Do 5dπ and 6hπ cross in NC¹²⁺?

An electron in ℝ³ has H = −½Δ − 7/r_A − 6/r_B in atomic units, with A and B fixed R apart. In ξ = (r_A+r_B)/R and η = (r_B−r_A)/R, the level 5dπ has axial angular momentum m = 1, 2 nodes in ξ and one node in η, and 6hπ has m = 1, no node in ξ and 4 nodes in η (the names are those of the united atom). Are their energies E(R) ever equal?

Bounds are rounded outwards (lower ones down, upper ones up). The column "apart by at least" and the percentage come from the printed bounds.

5dπ starts from charge 13's 5d as −169/50 − 0.5408R². 4pπ and 5dπ never cross, so at large R they end at −49/32 (n = 4 on A) and −9/8 (n = 4 on B), 5dπ with parabolic numbers n₁ = 2, n₂ = 0. There it is about −9/8 − 7/R + 14/R².
6hπ starts from charge 13's 6h as −169/72 − 0.04596R². 2pπ, 3dπ, 4fπ, 5gπ and 6hπ never cross, so at large R they end at −49/8 (n = 2 on A), −9/2 (n = 2 on B), −49/18 (n = 3 on A), −2 (n = 3 on B) and −49/32 (n = 4 on A), 6hπ with parabolic numbers n₁ = 0, n₂ = 2. There it is about −49/32 − 6/R − 72/(7R²).
These series put 5dπ lower at small R and 6hπ lower at large R.

With E = −2p²/R², 2r_Ar_B(H−E) is the sum of X = −∂(ξ²−1)∂ + 1/(ξ²−1) + p²(ξ²−1) − 13Rξ on ξ > 1 and Y = −∂(1−η²)∂ + 1/(1−η²) + p²(1−η²) − Rη on |η| < 1. 5dπ pairs X's third eigenvalue α with Y's second β, and 6hπ the lowest with the fifth. As α + β grows with p and vanishes at the level, a level is above a trial energy exactly when its α + β > 0 there. On Laguerre and Legendre series, X and Y are diagonal plus a sum of squares. Dropping the squares beyond a cut gives exact floors under α and β, and zeroing the coefficients beyond it gives ceilings.
At R = 2 and p = 2.3, 5dπ has α ≤ −12 and β ≤ 10, so α + β ≤ −2; 6hπ has α ≥ −31.9 and β ≥ 32.7, so α + β ≥ 0.8. So 5dπ < −2(2.3/2)² < 6hπ.
At R = 3 and p = 3.5, 5dπ has α ≥ −11.3 and β ≥ 13.4, so α + β ≥ 2.1; 6hπ has α ≤ −37.4 and β ≤ 36.5, so α + β ≤ −0.9. So 6hπ < −2(3.5/3)² < 5dπ.
Hence they cross between 2 and 3. At 3, cuts at N Laguerre and L Legendre terms give:
N | L | 6hπ | 5dπ | apart by at least | time
4 | 6 | [−3.41, −2.78] | [−2.60, −2.58] | 0.18 | 6 ms
4 | 8 | [−2.834, −2.824] | [−2.597, −2.581] | 0.227 | 6 ms
5 | 10 | [−2.825, −2.824] | [−2.590, −2.589] | 0.234 | 6 ms

Bisecting [2, 3], with cuts that enclose each level to 1/30 of their difference before rounding:
R | 5dπ | 6hπ | lower | N, L (each the larger of the two levels')
2.5 | [−2.749, −2.748] | [−2.689, −2.687] | 5dπ | 5, 9
2.8 | [−2.66, −2.65] | [−2.78, −2.77] | 6hπ | 5, 9
2.6 | [−2.71549, −2.71548] | [−2.71598, −2.71596] | 6hπ | 5, 10
2.55 | [−2.733, −2.732] | [−2.703, −2.701] | 5dπ | 5, 9
2.58 | [−2.723, −2.722] | [−2.711, −2.710] | 5dπ | 5, 9
2.59 | [−2.7189, −2.7187] | [−2.7132, −2.7131] | 5dπ | 5, 9
2.595 | [−2.7172, −2.7171] | [−2.7146, −2.7145] | 5dπ | 5, 9
A crossing lies in [2.595, 2.6], a range of 0.19%. The product RE falls as R grows, by the virial theorem, so the energy there is between 2.6×(−2.7155)/2.595 ≥ −2.7208 and 2.595×(−2.7171)/2.6 ≤ −2.7118, using long cuts for 5dπ's floor at 2.6 and its ceiling at 2.595.

There, uncertified, 5dπ has kinetic energy 1.86, ⟨ξ⟩ = 1.97 and ⟨η⟩ = −0.33 in its eigenfunctions of X and Y, and 6hπ has 3.44, 1.77 and −0.02, so the slopes differ by 1.58/2.60 ≈ 0.61. Both have m = 1, yet the non-crossing rule fails, because α is a further conserved quantity: about −11.5 for 5dπ and −34.8 for 6hπ.

Since RE falls, on a stretch [x, y] the difference 5dπ − 6hπ is at least (y × 5dπ's floor at y − x × 6hπ's ceiling at x)/y:
on [4.3, 6], (4.3×3 − 6×2.01)/6 ≥ 0.140;
on [3.48, 4.3], (3.48×2.92 − 4.3×2.27)/4.3 ≥ 0.0931;
on [3.11, 3.48], (3.11×2.85 − 3.48×2.46)/3.48 ≥ 0.0869;
on [3, 3.11], (3×2.82 − 3.11×2.56)/3.11 ≥ 0.160.
That excludes a crossing from 3 to 6.